5 to 70 fermions held together by gravity

N identical fermions move in the three-dimensional continuum at zero total momentum, with H = Σpᵢ²/2m + Σv(rᵢⱼ) over all pairs and v(r) = −1/r. Units are ħ = m = 1. They have two spin states. Bound the bottom E of the spectrum when these hold 3 + 2, 3 + 3, 6 + 6 or 35 + 35 particles.

Bounds are rounded outwards (lower ones down, upper ones up), with each boson energy in the summary rounded up. Gaps come from the printed numbers.

Pairs. At zero total momentum H is the sum over pairs of ap² + v with a = 2/N (Hall–Post), so an even pair is above that operator's lowest even level, and an odd pair above its lowest odd one (0 if there is none). Even pairs outnumber odd ones by at most Σ(column − row) over the Young diagram whose columns are the spin populations.
Stars. H is also half the sum, over each choice of a central particle, of the others moving independently around it in ap² + v with a = 1/(N − 1) (Lévy-Leblond). They must fill its levels by Pauli's rule. Let Fₙ be the sum of the lowest n states; labels such as 1p count the levels within a partial wave. A spin state with n particles then contributes [(N − n)Fₙ + nFₙ₋₁]/2.
Upper bounds come from determinants of oscillator orbitals, the lowest being exp(−r²/2s), filled in the order x, y, z, xx, xy, xz, yy, …. With Q quanta, their internal kinetic energy is (Q + (3/2)(N − 1))/2s, and their potential energy is a sum of Talmi integrals Iₖ, the means of v in the densities r²ᵏ exp(−r²/2s). As v is concave in r², any tangent α + λr² lies above it, and that solvable problem bounds E from the same side (envelope theory).

N = 3 + 2. At a = 2/5 the even and odd levels are −5/8 and −5/32. The diagram gives −2, so at least 6 of the 10 pairs are odd, and E ≥ 4 × (−5/8) + 6 × (−5/32) ≥ −3.438. At a = 1/4 the lowest states are at or above −1 (1s) and −1/4 (2s, 1p ×3), so E ≥ F₃ + 3 F₂ + F₁ = 1 × (−3/2) + 3 × (−5/4) + 1 × (−1) ≥ −6.250. The determinant has Q = 3 and ⟨H⟩ = 4.5/s + (7/2)I₀ + (11/2)I₁ + I₂. At s = 2.15, I₀, I₁, … ≈ −0.544153, −0.362769, −0.290215, so ⟨H⟩ ≈ 2.09302 − 4.18998 and E ≤ −2.096. The tangent at r = 4.05 has α ≈ −0.3704 and λ ≈ 0.007527, so E ≤ 10α + 9√(10λ) ≤ −1.234.

N = 3 + 3. At a = 1/3 the even and odd levels are −3/4 and −3/16. The diagram gives −3, so at least 9 of the 15 pairs are odd, and E ≥ 6 × (−3/4) + 9 × (−3/16) ≥ −6.19. At a = 1/5 the lowest states are at or above −5/4 (1s) and −5/16 (2s, 1p ×3), so E ≥ 3 F₃ + 3 F₂ = 3 × (−15/8) + 3 × (−25/16) ≥ −10.32. The determinant has Q = 4 and ⟨H⟩ = 5.75/s + 5I₀ + 8I₁ + 2I₂. At s = 1.6, I₀, I₁, … ≈ −0.6308, −0.4205, −0.3364, so ⟨H⟩ ≈ 3.594 − 7.191 and E ≤ −3.59. The tangent at r = 3.53 has α ≈ −0.4249 and λ ≈ 0.01137, so E ≤ 15α + 11.5√(12λ) ≤ −2.12.

N = 6 + 6. At a = 1/6 the even and odd levels are −3/2 and −3/8. The diagram gives −24, so at least 45 of the 66 pairs are odd, and E ≥ 21 × (−3/2) + 45 × (−3/8) ≥ −48.38. At a = 1/11 the lowest states are at or above −11/4 (1s), −11/16 (2s, 1p ×3) and −11/36 (3s), so E ≥ 6 F₆ + 6 F₅ = 6 × (−209/36) + 6 × (−11/2) ≥ −67.84. The determinant has Q = 14 and ⟨H⟩ = 15.25/s + (897/64)I₀ + (609/16)I₁ − (33/32)I₂ + (189/16)I₃ + (201/64)I₄. At s = 0.705, I₀, I₁, … ≈ −0.9503, −0.6335, −0.5068, −0.4344, −0.3861, so ⟨H⟩ ≈ 21.63 − 43.25 and E ≤ −21.62. The tangent at r = 2.56 has α ≈ −0.5859 and λ ≈ 0.02980, so E ≤ 66α + 30.5√(24λ) ≤ −12.87.

N = 35 + 35. At a = 1/35 the even and odd levels are −35/4 and −35/16. The diagram gives −1155, so at least 1785 of the 2415 pairs are odd, and E ≥ 630 × (−35/4) + 1785 × (−35/16) ≥ −9418. At a = 1/69 the lowest states are at or above −69/4 (1s), −69/16 (2s, 1p ×3), −23/12 (3s, 2p ×3, 1d ×5), −69/64 (4s, 3p ×3, 2d ×5, 1f ×7) and −69/100 (5s, 4p ×3, 3d ×5), so E ≥ 35 F₃₅ + 35 F₃₄ = 35 × (−1449/20) + 35 × (−1794/25) ≥ −5048. The determinant has Q = 210 and ⟨H⟩ ≈ 156.75/s − 1042.67/√s. At s = 0.0904, ⟨H⟩ ≈ 1734.0 − 3467.9 and E ≤ −1733. The tangent at r = 1.18 has α ≈ −1.271 and λ ≈ 0.3043, so E ≤ 2415α + 313.5√(140λ) ≤ −1023.

Summary. The first bound puts every pair in the even level. The gap is between the best lower bound and the upper one, relative to the size of the lower bound.
N | no Pauli rule | parity | stars | upper bound | gap
3 + 2 | −6.250 | −3.438 | −6.250 | −2.096 | 39% (parity)
3 + 3 | −11.25 | −6.19 | −10.32 | −3.59 | 42% (parity)
6 + 6 | −99.00 | −48.38 | −67.84 | −21.62 | 55% (parity)
35 + 35 | −21132 | −9418 | −5048 | −1733 | 66% (stars)
Subtracting the energy of a Gaussian state of as many bosons proves that antisymmetry costs at least −3.438 + 5.305 = 1.867 for N = 5, −6.19 + 9.54 = 3.35 for N = 6, −48.38 + 84.03 = 35.65 for N = 12 and −5048 + 17936 = 12888 for N = 70.